# What squares of pair operators can't prove: 8 electrons in 6 orbitals of nitrosamine with its H4–N1–N2–O dihedral at 90°

Nitrosamine (H₂N₂O, SMILES NN=O, with its heavy atoms numbered from the left), turned about its N1–N2 bond so that the dihedral H4–N1–N2–O is 90° (from 0°). Bond lengths in Å: N1–N2 1.31; N2–O 1.22. We keep 8 electrons in 6 localized RHF/cc-pVDZ orbitals, and freeze the other 16. Filled in the mean field: 1 = σ(N1–N2), 2 = sp(N2), 3 = π(N2–O), 4 = p(N1). Empty: 5 = π*(N2–O), 6 = σ*(N1–N2).

H = Σ h_pq E_pq + ½ Σ (pq|rs) (E_pq E_rs − δ_qr E_ps), where E_pq = a†_p↑ a_q↑ + a†_p↓ a_q↓. It is defined by these rounded integrals, in units of 10 millihartree, with h_pq = h_qp and (pq|rs) = (qp|rs) = (rs|pq). Any others are zero.
h11 = −482, h22 = −400, h33 = −340, h44 = −337, h55 = −341, h66 = −357, h12 = −20, h16 = 20, h24 = −11, h26 = 11, h35 = −55, h46 = −1
(11|11) = 85, (11|22) = 52, (11|33) = 42, (11|44) = 56, (11|55) = 49, (11|66) = 75, (22|22) = 81, (22|33) = 45, (22|44) = 32, (22|55) = 55, (22|66) = 54, (33|33) = 57, (33|44) = 28, (33|55) = 56, (33|66) = 42, (44|44) = 65, (44|55) = 31, (44|66) = 55, (55|55) = 61, (55|66) = 50, (66|66) = 74
(12|12) = 2, (13|13) = 1, (14|14) = 4, (15|15) = 2, (16|16) = 19, (23|23) = 3, (25|25) = 6, (26|26) = 4, (35|35) = 18, (36|36) = 1, (46|46) = 3, (56|56) = 3
(11|12) = 2, (11|16) = −1, (11|24) = 2, (11|26) = −5, (11|35) = 13, (22|12) = 2, (22|14) = 2, (22|16) = −14, (22|26) = 2, (22|35) = 16, (33|14) = −1, (33|16) = −8, (33|26) = 2, (33|35) = −5, (44|16) = 12, (44|24) = 1, (44|26) = −4, (44|35) = 5, (44|46) = 1, (55|12) = 1, (55|14) = −1, (55|16) = −11, (55|35) = 2, (66|12) = 1, (66|16) = −1, (66|24) = 1, (66|26) = −4, (66|35) = 12
(12|14) = 1, (12|16) = −2, (12|26) = −2, (12|35) = 1, (13|15) = 2, (13|23) = 1, (13|25) = 2, (13|36) = −1, (13|56) = −2, (14|35) = 1, (14|46) = 3, (15|23) = 1, (15|25) = 2, (15|36) = −1, (15|56) = −2, (16|26) = −1, (16|35) = −5, (23|25) = 4, (23|36) = −1, (23|56) = −1, (24|26) = −1, (25|36) = −1, (25|56) = −2, (26|35) = −1, (36|56) = 2

Proved bounds are rounded outwards, and gaps and percentages come from the printed numbers. Means, estimates and other approximate numbers below are rounded one at a time, so a list of them can miss its exact total in the last digit, and one that shows as zero may just be small.

A lower bound L on the lowest energy E of 8 electrons is proved by writing H − L as a sum of squares |A|² = A†A, plus terms that vanish for 8 electrons. Suppose that each A is a linear combination of annihilators and products of two annihilators, or is the adjoint of one. These are the D and Q conditions on the two-electron density matrix. How high can L be? It can't exceed the mean of H under any linear rule for taking means that gives 1 the mean 1, those vanishing terms the mean 0, and each such square a nonnegative mean, even if no state has those means. The aim is to build such a rule by hand, with as low an energy as possible, and then to find a square of another type that rules it out.

## How pairs couple

The mean-field determinant Φ = |222200⟩ has the energy −2·482 − 2·400 − 2·340 − 2·337 + 85 + 81 + 57 + 65 + 4·52 + 4·42 + 4·56 + 4·45 + 4·32 + 4·28 − 2·2 − 2·1 − 2·4 − 2·3 = −1830. Let P_pp = a_p↓ a_p↑ and P_pq = a_q↓ a_p↑ + a_p↓ a_q↑ remove singlet pairs, and let R_pq = (√2 a_q↑ a_p↑, a_q↓ a_p↑ + a_q↑ a_p↓, √2 a_q↓ a_p↓) remove a triplet pair. Write P12 for P_pq with p = 1 and q = 2, and so on. Each of these operators with p ≠ q is √2 times a normalized one.

H moves a normalized pair from the filled orbitals i, j to the empty orbitals a, b with the amplitude (ia|jb) + (ib|ja) for a singlet and (ia|jb) − (ib|ja) for a triplet, except that each doubly occupied orbital brings a factor 1/√2. Where that factor occurs once, we use 0.7, which keeps the numbers rational and just shrinks that excitation by 1%.

| singlet from | to 55 | to 56 | to 66 |
| --- | --- | --- | --- |
| 11 | 2 | 0 | 19 |
| 12 | 2.8 | 0 | −1.4 |
| 13 | 0 | −6 | 0 |
| 14 | 0 | 0 | 0 |
| 22 | 6 | 0 | 4 |
| 23 | 0 | −2 | 0 |
| 24 | 0 | 0 | 0 |
| 33 | 18 | 0 | 1 |
| 34 | 0 | 0 | 0 |
| 44 | 0 | 0 | 3 |

| triplet from | to 56 |
| --- | --- |
| 12 | 0 |
| 13 | 4 |
| 14 | 0 |
| 23 | 0 |
| 24 | 0 |
| 34 | 0 |

## A density matrix that no state has

In a real state, each excitation with the amplitude t has to be paid for with a probability t² of being excited. But pair operators can't tell whether several excitations share the same probability. Choose some filled orbitals and as many empty ones, and let Ω be Φ with all the electrons of the first moved into the second. Match the pairs in the first set one-to-one with those in the second, singlets with singlets and triplets with triplets, and let χ be the sum of those pair excitations of Φ, each with the sign that lowers the energy. Then take means with
ρ = (|Φ⟩⟨Φ| + t |χ⟩⟨Φ| + t |Φ⟩⟨χ| + t² |Ω⟩⟨Ω|)/(1 + t²).
With two or more orbitals in each set, this isn't a positive operator. But if A removes two electrons, with the vectors of coefficients x on the chosen filled pairs and y on the chosen empty ones, then |AΦ| ≥ |x|, |AΩ| ≥ |y| and |⟨Aχ|AΦ⟩| ≤ |x||y|. So the mean of |A|² is at least (|x| − t|y|)²/(1 + t²) ≥ 0. The same holds if A adds two, with x and y exchanged, and operators that add or remove one electron don't see χ at all. With v = −⟨χ|H|Φ⟩, which is the sum of the sizes of the matched amplitudes with each triplet counted three times, and Δ for the energy of Ω above Φ, the mean of H lies (2tv − t²Δ)/(1 + t²) below that in Φ. The best t makes this √(Δ²/4 + v²) − Δ/2. Of the choices that empty just one orbital, the table has only the main ones.

| emptied | filled | v for the best matching | Δ | lowering |
| --- | --- | --- | --- | --- |
| 1 | 6 | 19 | 241 | 1.49 |
| 3 | 5 | 18 | 74 | 4.15 |
| 12 | 56 | 19 + 6 = 25 | 335 | 1.86 |
| 13 | 56 | 19 + 6 + 18 + 3·4 = 55 | 317 | 9.27 |
| 14 | 56 | 19 | 365 | 0.99 |
| 23 | 56 | 4 + 2 + 18 = 24 | 283 | 2.02 |
| 24 | 56 | 6 + 3 = 9 | 235 | 0.34 |
| 34 | 56 | 18 + 3 = 21 | 239 | 1.83 |

The best choice has Ω = |020222⟩ and
χ = (−P66†P11 + 0.5 P56†P13 − P55†P33 − 0.5 R56†·R13) Φ.
The best t is the unrounded lowering divided by v, so take t = 0.17. The mean of H is then −1830 − 9.5387/1.0289 ≤ −1839.27, and no proof from these squares can give a higher L.

For comparison, diagonalizing gives E ≈ −1836.57, and solving the semidefinite program shows that the best such proof gives L ≈ −1841.98 (both computed, not proved). So the true correlation energy is about 6.57, these squares allow 11.98, and ρ accounts for 50% of the difference.

## Looking for a square that it makes negative

The flaw in ρ is that one rare event, Ω, supports many excitations at once. An operator that undoes one electron's excitation can see that, because it meets every pair excitation that this electron is part of. So try squares of A + Σ c B, where A is E_ia, or the spin vector S_ia = ½ a_i† σ a_a with σ the Pauli matrices, and each B is an excitation E_bj or S_bj. Here i and j are among the orbitals that Ω empties, and a and b among those that it fills. Leaving out the factor 1/(1 + t²), the mean of |E_ia|² is 2t², from Ω, that of |E_bj|² is 2, from Φ, and that of E_ia†E_bj is t m, where m = ⟨χ|E_ai E_bj|Φ⟩. Different B have no cross terms. The best coefficients are therefore c = −t m/2, and leave (2 − Σ m²/2) t². For spin vectors, with m = ⟨χ|S_ai·S_bj|Φ⟩, each 2 becomes 1.5.

| A | m | lowest mean, divided by t² |
| --- | --- | --- |
| E16 | −2 with E61, 4 with E53 | −8.00 |
| E35 | 4 with E61, −2 with E53 | −8.00 |

The lowest mean is exactly zero for the other choices of A, which are E15, E36, S15, S16, S35 and S36.

So ρ fails the G condition. Take the square |E16 + 0.17 E61 − 0.34 E53|². Its values in Φ, between Φ and χ, and in Ω are 0.289, −1.7 and 2, so its mean is
(0.289 − 3.4 t + 2 t²)/(1 + t²) ≈ −0.22.
A square can't have a negative mean in any state, so no state, pure or mixed, has the one- and two-electron density matrices of ρ.

## What such squares add to the proof

A square can raise L only if it is negative under every rule that reaches L, and it stays useful in a tight proof only if it is nearly zero in the true ground state. These can pull apart, so beside each of the most negative ones, up to five in all, try the same operators with the coefficients that make it smallest in the ground state. The last column is the rise in the best L when that one square is allowed too (computed, not proved).

| operator to square | mean with ρ | mean in the ground state | rise in L |
| --- | --- | --- | --- |
| E16 + 0.17 E61 − 0.34 E53 | −0.225 | 0.196 | 0.31 |
| E16 + 0.08 E61 − 0.03 E53 | −0.022 | 0.001 | 0.30 |
| E35 − 0.34 E61 + 0.17 E53 | −0.225 | 0.194 | 0.40 |
| E35 − 0.03 E61 + 0.22 E53 | −0.033 | 0.001 | 0.62 |

## Result

It is proved that squares of pair operators alone can't give a bound above −1839.27 for this Hamiltonian, which is about 27 millihartree below the computed E. With all the squares in the last table they would give about −1840.85, and with every square of a one-electron operator (the full G condition) about −1836.89.

# The same method for 8 electrons in 6 orbitals of nitrosamine with its H4–N1–N2–O dihedral at 120°

Nitrosamine (H₂N₂O, SMILES NN=O, with its heavy atoms numbered from the left), turned about its N1–N2 bond so that the dihedral H4–N1–N2–O is 120° (from 0°). Bond lengths in Å: N1–N2 1.31; N2–O 1.22. We keep 8 electrons in 6 localized RHF/cc-pVDZ orbitals, and freeze the other 16. Filled in the mean field: 1 = σ(N1–N2), 2 = sp(N2), 3 = π(N2–O), 4 = p(N1). Empty: 5 = π*(N2–O), 6 = σ*(N1–N2). Only the repulsion integrals that round to at least 20 millihartree in size are kept, and the mean field of the others is included in h.

H = Σ h_pq E_pq + ½ Σ (pq|rs) (E_pq E_rs − δ_qr E_ps), where E_pq = a†_p↑ a_q↑ + a†_p↓ a_q↓. It is defined by these rounded integrals, in units of 10 millihartree, with h_pq = h_qp and (pq|rs) = (qp|rs) = (rs|pq). Any others are zero.
h11 = −482, h22 = −401, h33 = −340, h44 = −341, h55 = −343, h66 = −358, h12 = −21, h13 = 1, h14 = −1, h16 = 22, h24 = 6, h26 = 12, h34 = −18, h35 = −53, h45 = −10, h56 = −1
(11|11) = 85, (11|22) = 52, (11|33) = 41, (11|44) = 56, (11|55) = 50, (11|66) = 75, (22|22) = 81, (22|33) = 44, (22|44) = 33, (22|55) = 55, (22|66) = 55, (33|33) = 58, (33|44) = 29, (33|55) = 55, (33|66) = 41, (44|44) = 63, (44|55) = 35, (44|66) = 54, (55|55) = 59, (55|66) = 51, (66|66) = 74
(12|12) = 2, (14|14) = 5, (15|15) = 2, (16|16) = 19, (23|23) = 3, (25|25) = 6, (26|26) = 4, (35|35) = 17, (45|45) = 3, (46|46) = 3, (56|56) = 3
(11|12) = 2, (11|26) = −5, (11|34) = 3, (11|35) = 12, (22|12) = 2, (22|16) = −14, (22|26) = 2, (22|34) = 3, (22|35) = 15, (22|45) = 5, (33|16) = −8, (33|26) = 2, (33|35) = −6, (33|45) = 6, (44|16) = 11, (44|26) = −4, (44|35) = 5, (44|45) = −7, (55|16) = −10, (55|35) = 3, (55|45) = 5, (66|16) = −2, (66|26) = −4, (66|34) = 2, (66|35) = 12
(12|16) = −2, (12|26) = −2, (13|15) = 2, (13|56) = −2, (14|46) = 3, (14|56) = −2, (15|25) = 2, (15|56) = −2, (16|35) = −4, (16|45) = −5, (23|25) = 4, (25|56) = −2, (34|35) = 3, (36|56) = 2

A lower bound L on the lowest energy E of 8 electrons is proved by writing H − L as a sum of squares |A|² = A†A, plus terms that vanish for 8 electrons. Suppose that each A is a linear combination of annihilators and products of two annihilators, or is the adjoint of one.

## How pairs couple

The mean-field determinant Φ = |222200⟩ has the energy −2·482 − 2·401 − 2·340 − 2·341 + 85 + 81 + 58 + 63 + 4·52 + 4·41 + 4·56 + 4·44 + 4·33 + 4·29 − 2·2 − 2·5 − 2·3 = −1841.

| singlet from | to 55 | to 56 | to 66 |
| --- | --- | --- | --- |
| 11 | 2 | 0 | 19 |
| 12 | 2.8 | 0 | 0 |
| 13 | 0 | −4 | 0 |
| 14 | 0 | −5 | 0 |
| 22 | 6 | 0 | 4 |
| 23 | 0 | 0 | 0 |
| 24 | 0 | 0 | 0 |
| 33 | 17 | 0 | 0 |
| 34 | 0 | 0 | 0 |
| 44 | 3 | 0 | 3 |

| triplet from | to 56 |
| --- | --- |
| 12 | 0 |
| 13 | 4 |
| 14 | 5 |
| 23 | 0 |
| 24 | 0 |
| 34 | 0 |

## A density matrix that no state has

Of the choices that empty just one orbital, the table has only the main ones.

| emptied | filled | v for the best matching | Δ | lowering |
| --- | --- | --- | --- | --- |
| 1 | 6 | 19 | 241 | 1.49 |
| 3 | 5 | 17 | 83 | 3.35 |
| 12 | 56 | 19 + 6 = 25 | 339 | 1.83 |
| 13 | 56 | 19 + 4 + 17 + 3·4 = 52 | 326 | 8.09 |
| 14 | 56 | 19 + 5 + 3 + 3·5 = 42 | 367 | 4.75 |
| 23 | 56 | 4 + 17 = 21 | 288 | 1.52 |
| 24 | 56 | 6 + 3 = 9 | 241 | 0.34 |
| 34 | 56 | 17 + 3 = 20 | 252 | 1.58 |

The best choice has Ω = |020222⟩ and
χ = (−P66†P11 + 0.5 P56†P13 − P55†P33 − 0.5 R56†·R13) Φ.
The best t is the unrounded lowering divided by v, so take t = 0.16. The mean of H is then −1841 − 8.2944/1.0256 ≤ −1849.08, and no proof from these squares can give a higher L.

For comparison, diagonalizing gives E ≈ −1847.55, and solving the semidefinite program shows that the best such proof gives L ≈ −1854.09 (both computed, not proved). So the true correlation energy is about 6.55, these squares allow 13.09, and ρ accounts for 23% of the difference.

## Looking for a square that it makes negative

| A | m | lowest mean, divided by t² |
| --- | --- | --- |
| E16 | −2 with E61, 4 with E53 | −8.00 |
| E35 | 4 with E61, −2 with E53 | −8.00 |

The lowest mean is exactly zero for the other choices of A, which are E15, E36, S15, S16, S35 and S36.

So ρ fails the G condition. Take the square |E16 + 0.16 E61 − 0.32 E53|². Its values in Φ, between Φ and χ, and in Ω are 0.256, −1.6 and 2, so its mean is
(0.256 − 3.2 t + 2 t²)/(1 + t²) ≈ −0.20.
A square can't have a negative mean in any state, so no state, pure or mixed, has the one- and two-electron density matrices of ρ.

## What such squares add to the proof

The last column is the rise in the best L when that one square is allowed too (computed, not proved).

| operator to square | mean with ρ | mean in the ground state | rise in L |
| --- | --- | --- | --- |
| E16 + 0.16 E61 − 0.32 E53 | −0.200 | 0.177 | 0.04 |
| E16 + 0.08 E61 − 0.03 E53 | −0.023 | 0.005 | 0.03 |
| E35 − 0.32 E61 + 0.16 E53 | −0.200 | 0.180 | 0.08 |
| E35 − 0.03 E61 + 0.2 E53 | −0.033 | 0.011 | 0.50 |

## Result

It is proved that squares of pair operators alone can't give a bound above −1849.08 for this Hamiltonian, which is about 15 millihartree below the computed E. With all the squares in the last table they would give about −1853.56, and with every square of a one-electron operator (the full G condition) about −1847.82.

# The same method for 8 electrons in 6 orbitals of nitrosamine with its H4–N1–N2–O dihedral at 180°

Nitrosamine (H₂N₂O, SMILES NN=O, with its heavy atoms numbered from the left), turned about its N1–N2 bond so that the dihedral H4–N1–N2–O is 180° (from 0°). Bond lengths in Å: N1–N2 1.31; N2–O 1.22. We keep 8 electrons in 6 localized RHF/cc-pVDZ orbitals, and freeze the other 16. Filled in the mean field: 1 = σ(N1–N2), 2 = sp(N2), 3 = π(N2–O), 4 = p(N1). Empty: 5 = π*(N1–N2–O), 6 = σ*(N1–N2). Only the repulsion integrals that round to at least 20 millihartree in size are kept, and the mean field of the others is included in h.

H = Σ h_pq E_pq + ½ Σ (pq|rs) (E_pq E_rs − δ_qr E_ps), where E_pq = a†_p↑ a_q↑ + a†_p↓ a_q↓. It is defined by these rounded integrals, in units of 10 millihartree, with h_pq = h_qp and (pq|rs) = (qp|rs) = (rs|pq). Any others are zero.
h11 = −480, h22 = −401, h33 = −333, h44 = −347, h55 = −347, h66 = −357, h12 = −22, h16 = 24, h26 = 13, h34 = −28, h35 = 50, h45 = 18
(11|11) = 84, (11|22) = 52, (11|33) = 39, (11|44) = 57, (11|55) = 52, (11|66) = 75, (22|22) = 81, (22|33) = 42, (22|44) = 35, (22|55) = 55, (22|66) = 55, (33|33) = 61, (33|44) = 30, (33|55) = 52, (33|66) = 40, (44|44) = 60, (44|55) = 39, (44|66) = 54, (55|55) = 57, (55|66) = 53, (66|66) = 73
(12|12) = 2, (14|14) = 5, (15|15) = 2, (16|16) = 19, (23|23) = 2, (25|25) = 6, (26|26) = 4, (34|34) = 2, (35|35) = 15, (45|45) = 7, (46|46) = 3, (56|56) = 3
(11|12) = 2, (11|26) = −5, (11|34) = 4, (11|35) = −11, (22|12) = 2, (22|16) = −14, (22|34) = 5, (22|35) = −14, (22|45) = −8, (33|16) = −8, (33|26) = 2, (33|35) = 8, (33|45) = −8, (44|16) = 9, (44|26) = −4, (44|35) = −6, (44|45) = 9, (55|16) = −9, (55|34) = 2, (55|35) = −5, (55|45) = −7, (66|16) = −2, (66|26) = −3, (66|34) = 4, (66|35) = −11
(12|16) = −2, (12|26) = −2, (14|25) = −2, (14|46) = 2, (14|56) = 3, (15|25) = 2, (15|56) = −2, (16|34) = −2, (16|35) = 4, (16|45) = 9, (23|25) = −3, (24|25) = −2, (25|56) = −2, (34|35) = −5

A lower bound L on the lowest energy E of 8 electrons is proved by writing H − L as a sum of squares |A|² = A†A, plus terms that vanish for 8 electrons. Suppose that each A is a linear combination of annihilators and products of two annihilators, or is the adjoint of one.

## How pairs couple

The mean-field determinant Φ = |222200⟩ has the energy −2·480 − 2·401 − 2·333 − 2·347 + 84 + 81 + 61 + 60 + 4·52 + 4·39 + 4·57 + 4·42 + 4·35 + 4·30 − 2·2 − 2·5 − 2·2 − 2·2 = −1838.

| singlet from | to 55 | to 56 | to 66 |
| --- | --- | --- | --- |
| 11 | 2 | 0 | 19 |
| 12 | 2.8 | 0 | 0 |
| 13 | 0 | 4 | 0 |
| 14 | 0 | 9 | 0 |
| 22 | 6 | 0 | 4 |
| 23 | 0 | 0 | 0 |
| 24 | 0 | 0 | 0 |
| 33 | 15 | 0 | 0 |
| 34 | 0 | 0 | 0 |
| 44 | 7 | 0 | 3 |

| triplet from | to 56 |
| --- | --- |
| 12 | 0 |
| 13 | −4 |
| 14 | −9 |
| 23 | 0 |
| 24 | 0 |
| 34 | 0 |

## A density matrix that no state has

Of the choices that empty just one orbital, the table has only the main ones.

| emptied | filled | v for the best matching | Δ | lowering |
| --- | --- | --- | --- | --- |
| 1 | 6 | 19 | 239 | 1.50 |
| 3 | 5 | 15 | 86 | 2.54 |
| 12 | 56 | 19 + 6 = 25 | 333 | 1.87 |
| 13 | 56 | 19 + 4 + 15 + 3·4 = 50 | 323 | 7.56 |
| 14 | 56 | 19 + 9 + 7 + 3·9 = 62 | 362 | 10.32 |
| 23 | 56 | 4 + 15 = 19 | 292 | 1.23 |
| 24 | 56 | 4 + 7 = 11 | 245 | 0.49 |
| 34 | 56 | 15 + 3 = 18 | 259 | 1.24 |

The best choice has Ω = |022022⟩ and
χ = (−P66†P11 − 0.5 P56†P14 − P55†P44 + 0.5 R56†·R14) Φ.
The best t is the unrounded lowering divided by v, so take t = 0.17. The mean of H is then −1838 − 10.6182/1.0289 ≤ −1848.31, and no proof from these squares can give a higher L.

For comparison, diagonalizing gives E ≈ −1845.31, and solving the semidefinite program shows that the best such proof gives L ≈ −1857.12 (both computed, not proved). So the true correlation energy is about 7.31, these squares allow 19.12, and ρ accounts for 25% of the difference.

## Looking for a square that it makes negative

| A | m | lowest mean, divided by t² |
| --- | --- | --- |
| E16 | −2 with E61, −4 with E54 | −8.00 |
| E45 | −4 with E61, −2 with E54 | −8.00 |

The lowest mean is exactly zero for the other choices of A, which are E15, E46, S15, S16, S45 and S46.

So ρ fails the G condition. Take the square |E16 + 0.17 E61 + 0.34 E54|². Its values in Φ, between Φ and χ, and in Ω are 0.289, −1.7 and 2, so its mean is
(0.289 − 3.4 t + 2 t²)/(1 + t²) ≈ −0.22.
A square can't have a negative mean in any state, so no state, pure or mixed, has the one- and two-electron density matrices of ρ.

## What such squares add to the proof

The last column is the rise in the best L when that one square is allowed too (computed, not proved).

| operator to square | mean with ρ | mean in the ground state | rise in L |
| --- | --- | --- | --- |
| E16 + 0.17 E61 + 0.34 E54 | −0.225 | 0.138 | 3.43 |
| E16 + 0.07 E61 + 0.1 E54 | −0.093 | 0.007 | 2.80 |
| E45 + 0.34 E61 + 0.17 E54 | −0.225 | 0.168 | 0.38 |
| E45 + 0.1 E61 + 0.07 E54 | −0.093 | 0.033 | 0.00 |

## Result

It is proved that squares of pair operators alone can't give a bound above −1848.31 for this Hamiltonian, which is about 30 millihartree below the computed E. With all the squares in the last table they would give about −1853.34, and with every square of a one-electron operator (the full G condition) about −1845.60.